Band bottom of a centred rectangular array of quantum dots with plane group cm

A particle in the infinite continuum has H = −∇²/(4π²) + V. The cell is spanned by perpendicular vectors of lengths 1 and 1.5, with the extra translation (1/2, 1/2). With centres in fractional coordinates, V = −10 in a disc of radius 0.11 centred at (0, 0.35); V = −5 in a disc of radius 0.16 centred at (0, 0.9); and V = 0 elsewhere. Bound its least energy E₀.

Bounds are rounded outwards (lower ones down, upper ones up), and each term in a sum's upper bound is rounded up. Percentage widths come from the printed numbers.

The discs fill f = 2×π×0.11²/1.5 ≈ 0.050684 and 2×π×0.16²/1.5 ≈ 0.107233 of the cell. So ⟨V⟩ ≈ −1.04301, its variance is σ² ≈ 6.661, and −10 ≤ E₀ ≤ −1.04. Wave vectors are listed in the reciprocal basis, so exp(2πi G·r) is periodic for integers G = (h, j) with h + j even, and |G|² = h² + (4/9)j². The ground state is periodic, and every wave but the constant has kinetic energy t = |G|² ≥ 13/9. Temple's bound fails, since 13/9 − 10 doesn't exceed ⟨V⟩. Capping all those t at 13/9 lowers H to 13/9 + V minus 13/9 times the projector on the constant. So E is a lower bound if 13/9 + V − E is positive, with harmonic mean at least 13/9. At E = −8.65 that mean is 1/(0.050684/(13/9 − 1.35) + 0.107233/(13/9 + 3.65) + 0.842083/(13/9 + 8.65)) ≈ 1.560.

The Fourier coefficients are V(G) = Σ V f F S, where F = 2J₁(x)/x at x = 2π|G| × radius, and S is the mean of exp(−2πi G·r) over the centres. Let w sum |V(G)|² over a set of equivalent G, so that by Parseval the w total σ². Off the constant, H ≥ t − 10, so by the Schur complement any E below −77/9 with Σ w/(t − 10 − E) ≤ ⟨V⟩ − E is a lower bound. Try E = −8.59, with F and w calculated from unrounded values:

G | count | t | x | F | S | w | w/(t − 1.41) ≤
(1, 1) | 4 | 13/9 | 0.83, 1.21 | 0.916, 0.828 | −0.588 − 0.809i, 0.809 + 0.588i | 0.08239 | 2.392
(0, 2) | 2 | 16/9 | 0.92, 1.34 | 0.898, 0.792 | −0.309 + 0.951i, 0.309 + 0.951i | 1.399 | 3.804
(2, 0) | 2 | 4 | 1.38, 2.01 | 0.779, 0.573 | 1, 1 | 0.9863 | 0.381
(1, 3) | 4 | 5 | 1.55, 2.25 | 0.730, 0.488 | 0.951 − 0.309i, −0.309 + 0.951i | 0.3660 | 0.102
(2, 2) | 4 | 52/9 | 1.66, 2.42 | 0.692, 0.428 | −0.309 + 0.951i, 0.309 + 0.951i | 1.224 | 0.281
(0, 4) | 2 | 64/9 | 1.84, 2.68 | 0.631, 0.334 | −0.809 − 0.588i, −0.809 + 0.588i | 0.3397 | 0.060
(3, 1) | 4 | 85/9 | 2.12, 3.09 | 0.533, 0.197 | −0.588 − 0.809i, 0.809 + 0.588i | 0.119 | 0.015
(2, 4) | 4 | 100/9 | 2.30, 3.35 | 0.468, 0.119 | −0.809 − 0.588i, −0.809 + 0.588i | 0.279 | 0.029

The remaining 1.87, or 28% of σ², has t ≥ 109/9 and adds at most 0.175. The total, 7.239, is under ⟨V⟩ − E ≥ 7.546, so E₀ ≥ −8.59, which beats −8.65.

Now keep all waves below t = Λ, and write [g] for a function's matrix in them. Schur's bound subtracts ([V²] − [V]²)/(Λ − 10 − E) from [V]. Capping the kinetic energy at Λ replaces [V] by [1/(Λ + V − E)]⁻¹ − Λ + E, since a positive g is at least [1/g]⁻¹. Either way, E is a lower bound if t plus that matrix has no eigenvalue below E.

waves | Λ | Ritz (upper) | Schur | capped | width/(⟨V⟩ − E₀) | time
1 | 13/9 | −1.04 | −9.36 | −8.65 | 207% | 5 ms
7 | 4 | −1.92 | −8.95 | −7.02 | 138% | 8 ms
23 | 100/9 | −3.82 | −6.44 | −5.30 | 40% | 9 ms
69 | 277/9 | −4.68 | −4.89 | −4.85 | 4.6% | 28 ms
201 | 85 | −4.718 | −4.757 | −4.755 | 1.0% | 0.1 s
597 | 256 | −4.7267 | −4.7344 | −4.7342 | 0.20% | 2.5 s

So −4.7342 ≤ E₀ ≤ −4.7267. The table's percentages take ⟨V⟩ − E₀ as 3.68369. From 69 waves on, the width falls about as Λ^−1.5. The Ritz state has kinetic energy 3.1, and 79% and 0.031% of its weight in the two sets of discs, which fill 5.1% and 11%.

Second-order perturbation theory has Σw/t ≈ 0.057 + 0.787 + 0.247 + 0.073 + 0.212 + 0.048 + 0.013 + 0.025, plus at most 0.155. Its energy, in [−2.67, −2.50], is provably too high.

At other strengths:

V scaled by | ⟨V⟩ | capped, one wave | E₀ from 201 waves
−1 | 1.04 | 0.18 | [0.396, 0.399]
0.25 | −0.26 | −1.23 | [−0.393, −0.391]
1 | −1.04 | −8.65 | [−4.755, −4.718]
4 | −4.17 | −38.64 | [−32.27, −31.99]